Weighted cluster bounds for the Hubbard model on the hyperhoneycomb lattice at n = 1

Spin-½ electrons move on an infinite three-dimensional lattice with sites A, B, C and D in each cell. Each cell's bonds, with the far end's cell offset in brackets, are of two types:
  α (zigzag chains): A–B, C–D, B–A(1,0,0), D–C(0,1,0), with t = 1
  β (between chains): B–C, D–A(0,0,1), with t = 0.5
Each site has three bonds.

  H = −Σ_bonds t T_ij + Σ_sites (U/2) q_i²,

with T_ij = Σ_σ (c†_iσ c_jσ + h.c.) and q_i = n_i − 1. Here U = 16. There is n = 1 electron per site, and e is the ground-state energy per site. How well do clusters of 2 to 8 sites, and stars, bound e from below?

Bounds are rounded outwards (lower ones down, upper ones up), and levels are rounded down unless marked “about”. Unless stated otherwise, gaps and percentages come from the printed numbers.

Single bonds. Sharing each site's terms equally among its bonds writes H as a sum of two-site operators h.
  α, 4 per cell: h = −T_12 + (8/3)(q_1² + q_2²). Its covalent and even ionic singlets form [[0, −2], [−2, 16/3]]. With N = 0 to 4 electrons the lowest levels are 16/3, 5/3, −2/3, 5/3 and 16/3.
  β, 2 per cell: h = −0.5 T_12 + (8/3)(q_1² + q_2²). Its covalent and even ionic singlets form [[0, −1], [−1, 16/3]]. The levels are 16/3, 13/6, 8/3 − (1/3)√73 ≥ −0.1814, 13/6 and 16/3.
The minima add, so e ≥ [4 × (−0.6667) + 2 × (−0.1814)]/4 = −0.7574.

Stars. Give each site its own terms and half of each of its bonds. Its neighbours then enter through a single orbital 2, with hopping ½√(Σt²).
  Σt² = 2 × 1² + 0.5², so h = −0.75 T_12 + 8 q_1², with lowest levels 8, 4 − 0.25√265 ≥ −0.0698, 4 − 0.5√73 ≥ −0.2721, 4 − 0.25√265 ≥ −0.0698 and 8 for N = 0 to 4.
So e ≥ 4 × (−0.2721)/4 = −0.2721.

Upper bounds come from trial states. Uncorrelated sites, filled at random so as to minimize just the on-site terms, have energy 0. A Hartree–Fock state (local spins up to 0.49, hardly any net spin) gives e ≤ −0.1396. Separate rods holding 7/9 of the bonds, in matrix-product states of bond dimension 120, give e ≤ −0.1610. A gap is the distance from a lower bound to −0.1610, relative to the energy 0.1610 gained over the uncorrelated sites.

Anderson's clusters. Averaging a ground state over the lattice's symmetries keeps its energy and gives equivalent terms equal means. All sites are equivalent. So if a cluster operator h has the same total coefficient, for each type of term, as one cell of H, then 4e = ⟨h⟩, which is at least the lowest level λ of h over all sectors of particle number and Sᶻ. Particle–hole symmetry makes a chemical potential unnecessary. A cluster's means refer to the lowest state of h, or to a mixture if there are several. The table gives the lower bound on e when each total is shared equally, and when the shares are optimized. Sites are named by position, so B100 is site B of cell (1,0,0).
row | sites | shape | bonds | largest sector | equal weights | optimized | gap | seconds
(a) | A000 B000 C000 | path | 1α 1β | 9 | −0.6790 | −0.4859 | 202% | <0.1
(b) | A000 B000 C000 A100 | star | 2α 1β | 36 | −0.3768 | −0.2261 | 40% | <0.1
(c) | A000 B000 C000 D000 A100 | tree | 3α 1β | 100 | −0.3569 | −0.2261 | 40% | 0.2
(d) | B001 C100 D100 A101 B101 C110 | tree | 4α 1β | 400 | −0.3094 | −0.2188 | 36% | 0.2
(e) | A001 B001 C100 D100 A101 B101 C110 | tree | 5α 1β | 1225 | −0.3059 | −0.2071 | 29% | 1
(f) | A011 B011 D100 C110 D110 A111 B111 C120 | tree | 6α 1β | 4900 | −0.3143 | −0.2042 | 27% | 8
(g) | A001 B001 C001 C100 D100 A101 B101 C110 | tree | 5α 2β | 4900 | −0.3175 | −0.2024 | 26% | 8
With equal weights (f) and (g) each lose to some smaller cluster. Optimized, (b) with 4 sites beats every equal-weight row.

Number the sites as listed, from 1. Row (a) has bonds α 12, β 23. Its optimized weights round to
  h = −4 T_12 − T_23 + 7.13 q_1² + 24.87 q_2².
With 0, 1, 2, … electrons the lowest levels are about 32.00, 6.23, −1.941, −1.944, −1.941, 6.23, 32.00. The proved minimum gives e ≥ −1.9436/4 = −0.4859.

Row (b) has bonds α 12 24, β 23. Its optimized weights round to
  h = −4(T_12 + T_24)/2 − T_23 + 3.78(q_1² + q_4²)/2 + 28.24 q_2² − 0.02 q_3².
The levels are about 32.00, 3.43, 0.75, −0.902, −0.904, −0.902, 0.75, 3.43, 32.00. The proved minimum gives e ≥ −0.9043/4 ≥ −0.2261.

Row (d) has bonds α 14 23 36 45, β 34. Its optimized weights round to
  h = −4(T_14 + T_23 + T_36 + T_45)/4 − T_34 + 2.89(q_1² + q_2² + q_5² + q_6²)/4 + 29.11(q_3² + q_4²)/2.
The levels are about 32.00, 16.31, 2.47, 1.42, 0.36, −0.25, −0.875, −0.25, 0.36, 1.42, 2.47, 16.31, 32.00. The proved minimum gives e ≥ −0.8750/4 ≥ −0.2188.

Row (e) has bonds α 12 25 34 47 56, β 45. In its certificate, h is the sum over rows of the coefficient times the average of the operators.
operators | equal share | mean at equal shares (uncertified) | optimized coefficient, rounded
T_ij on α bonds, total −4:
  T_12 | 1/5 | 0.62 | −0.38
  T_25 | 1/5 | 0.31 | −1.69
  T_34, T_47 | 2/5 | 0.45 | −0.63
  T_56 | 1/5 | 0.54 | −1.3
q_i², total 32:
  q_1² | 1/7 | 0.03 | −0.04
  q_2² | 1/7 | 0.04 | 6.06
  q_3², q_7² | 2/7 | 0.02 | 0.43
  q_4² | 1/7 | 0.06 | 4.97
  q_5² | 1/7 | 0.06 | 20.14
  q_6² | 1/7 | 0.02 | 0.44
The terms that leave no choice add −T_45.
The levels are about 32.00, 11.51, 5.15, 0.19, −0.32, −0.64, −0.831, −0.828, −0.831, −0.64, −0.32, 0.19, 5.15, 11.51, 32.00. The proved minimum gives e ≥ −0.8310/4 ≥ −0.2078. A separate certificate, not shown, has less rounded coefficients, and its own minimum over all particle numbers gives −0.2071. Equal weights let ⟨T_12⟩ exceed ⟨T_25⟩ by 0.31, and the optimum brings both to about 0.39.

Reweighting (e) gains 0.0988, or 68% of its gap at equal weights. By the unrounded bounds of separate runs, reweighting only q_i² gives 66% of that gain and only T_ij gives 6%.

The gap 0.0461 of (e) splits among the terms of H by the difference of their uncertified means:
term | coefficient per site | mean in the bound | in the best trial state | part of the gap
T_ij on α bonds | −1 | 0.38725 | 0.30629 | 0.081
T_ij on β bonds | −0.25 | 0.13911 | 0.03748 | 0.025
q_i² | 8 | 0.02687 | 0.01933 | −0.060

Result: −0.2024 ≤ e ≤ −0.1610, a gap of 26%. The lower bound comes from row (g), by a separate certificate that is not shown. The best mean-field energy found, −0.1396, is too high by 0.0214 to 0.0628.